Temple's bound for H₆⁵⁺ as a piece of the diamond lattice

Nuclei 1–6, each of charge 1, are fixed at (0,1,3), (1,0,2), (2,1,1), (3,2,2), (4,3,1) and (5,2,0), in units of 4/√3. An electron in ℝ³, at distances r₁, …, r₆ from them, has H = −½Δ − 1/r₁ − … − 1/r₆ in atomic units. We enclose its ground energy E from a trial function's mean ⟨H⟩ and variance σ².

Bounds are rounded outwards (lower ones down, upper ones up), and gaps come from the printed numbers. Each basis's ⟨H⟩ and Eckart's numerator are rounded up, and ρ and Eckart's denominator down.

The point group Ci makes the sites within {1,6}, {2,5} and {3,4} equivalent. The distances, which the sums use unrounded, are
site | to 1 | to 2 | to 3 | to 4 | to 5 | to 6 | others' charge/distance, summed | ⟨H⟩ in its 1s orbital
1 | 0 | 4 | 6.53 | 7.66 | 11.3 | 13.7 | 0.695 | −1.19
2 | 4 | 0 | 4 | 6.53 | 10.1 | 11.3 | 0.841 | −1.34
3 | 6.53 | 4 | 0 | 4 | 6.53 | 7.66 | 0.937 | −1.44

The ground state has no node, so the group leaves it unchanged, and all trial functions below are invariant too. If ρ is at most the next level of that symmetry, then ⟨(H−E)(H−ρ)⟩ ≥ 0, so E ≥ ⟨H⟩ − σ²/(ρ − ⟨H⟩) once ⟨H⟩ < ρ. Birman–Schwinger with N Sturmian shells on each of the 6 sites and a bounded tail certifies these floors under the first three such levels:
N | lowest | second | third | time
2 | −3.56 | −3.56 | −3.56 | 30 ms
4 | −2.03 | −2.02 | −2.01 | 50 ms
6 | −1.65 | −1.60 | −1.54 | 0.1 s
8 | −1.55 | −1.46 | −1.35 | 0.7 s
10 | −1.519 | −1.391 | −1.269 | 3.3 s
So take ρ = −1.4.

As a first trial function u, add up
3e^(−0.3rᵢ²) + 3e^(−2rᵢ²) for i = 2,5;
e^(−0.06rᵢ²) + 10e^(−0.3rᵢ²) + 10e^(−2rᵢ²) for i = 3,4.
With T = −½Δ and V = T − H, normalized u has ⟨T⟩ = 0.3805, ⟨V⟩ = 1.8524, ‖Tu‖² = 0.636, 2⟨Tu,Vu⟩ = 2.415 and ⟨V²⟩ = 4.177. So ⟨H⟩ is in [−1.4720, −1.4719] and σ² = ‖Hu‖² − ⟨H⟩² ≈ 0.636 − 2.415 + 4.177 − 2.167, from unrounded integrals, is at most 0.232, which gives E ≥ −1.4720 − 0.232/0.0719 ≥ −4.70.

Now give each site Gaussians with exponents 0.015×2.5ʲ, j = 0–31 for s, 1–10 for p, 1–6 for d and 2–4 for f, and keep their combinations of that symmetry; the interval integrals take 10 s. Temple uses the Ritz vector, and Lehmann's bound is Temple's maximized over the basis, which grows in j or in angular momentum, whichever gives the smaller σ². The split is the percentage of σ² within 0.15 of a site, from 0.15 to 1.5, and beyond 1.5 (uncertified).
basis | size | ⟨H⟩ | σ² ≤ | split | Temple | Lehmann | its gap/(−E)
s, j≤3 | 12 | −1.419 | 0.212 | 36/52/12 | −12.58 | −12.33 | 729%
sp, j≤3 | 39 | −1.436 | 0.192 | 39/53/8 | −6.77 | −6.36 | 329%
sp, j≤6 | 75 | −1.493 | 0.185 | 87/13/<1 | −3.49 | −3.06 | 105%
sp, j≤10 | 123 | −1.495 | 0.0403 | 97/1/2 | −1.92 | −1.88 | 26%
sp, j≤15 | 138 | −1.4954 | 0.00509 | 81/4/15 | −1.549 | −1.548 | 3.5%
sp, j≤20 | 153 | −1.4954 | 0.00145 | 32/16/52 | −1.511 | −1.510 | 0.98%
spd, j≤20 | 243 | −1.49604 | 0.000539 | 78/5/17 | −1.5017 | −1.5015 | 0.36%
spd, j≤25 | 258 | −1.49604 | 0.000162 | 26/15/59 | −1.4978 | −1.4977 | 0.11%
spdf, j≤25 | 321 | −1.496083 | 6.06×10⁻⁵ | 71/10/19 | −1.49672 | −1.49667 | 0.039%
spdf, j≤31 | 339 | −1.496083 | 2.10×10⁻⁵ | 14/29/57 | −1.49631 | −1.49627 | 0.012%
In the last row Temple's bound is 2.10×10⁻⁵/0.0961 ≈ 0.00022 under ⟨H⟩, and beats the Sturmian floor −1.519.

Raising the top exponent from 143 to 13970 divides σ² by 7.9 and lifts Temple's bound by 0.37, while the unrounded ⟨H⟩ moves by 1×10⁻⁵. A missing cusp costs variance in proportion to (charge × ψ)² at the site. The best ψ has |ψ| = 0.014 at {1,6}, |ψ| = 0.097 at {2,5} and |ψ| = 0.36 at {3,4}, which, counting every site, predicts shares of <1%, 7% and 93%; within 0.15 of the sites, the row sp, j≤10 has <1%, 7% and 93%.

Leaving out some of the 339 functions moves the two unrounded bounds as follows:
left out | ⟨H⟩ rises by | Lehmann falls by
j>10 | 1.0×10⁻⁵ | 0.36
exponents up to 0.0375 | 2.5×10⁻⁷ | 3.8×10⁻⁶
p | 0.0018 | 0.030
d | 0.00042 | 0.0066
f | 4.3×10⁻⁵ | 0.00096
those on {1,6} | 0.00013 | 0.00059
those on {2,5} | 0.0045 | 0.0085
those on {3,4} | 0.092 | 15

The second level's floor from N = 6, −1.60, is under E itself and can't serve as ρ. With ρ = −1.46 from N = 8, Temple's last gap would be 0.00058 in place of 0.00022. Ignoring symmetry, ρ couldn't exceed the first excited level, about −1.4162 (uncertified), which would widen the gap at least 1.2-fold. Lehmann's method with two levels under ρ = −1.27 gives E ≥ −1.49616. Its floor for the second level of this symmetry, with the second Ritz value, puts that level in [−1.34094, −1.34073], which is [0.15514, 0.15543] above E. By Eckart's inequality, at most (⟨H⟩ − E)/(ρ − E) ≤ 7.7×10⁻⁵/0.0961 ≤ 0.00081 of the last Ritz vector's squared norm lies outside the true state. Altogether −1.49616 ≤ E ≤ −1.496083.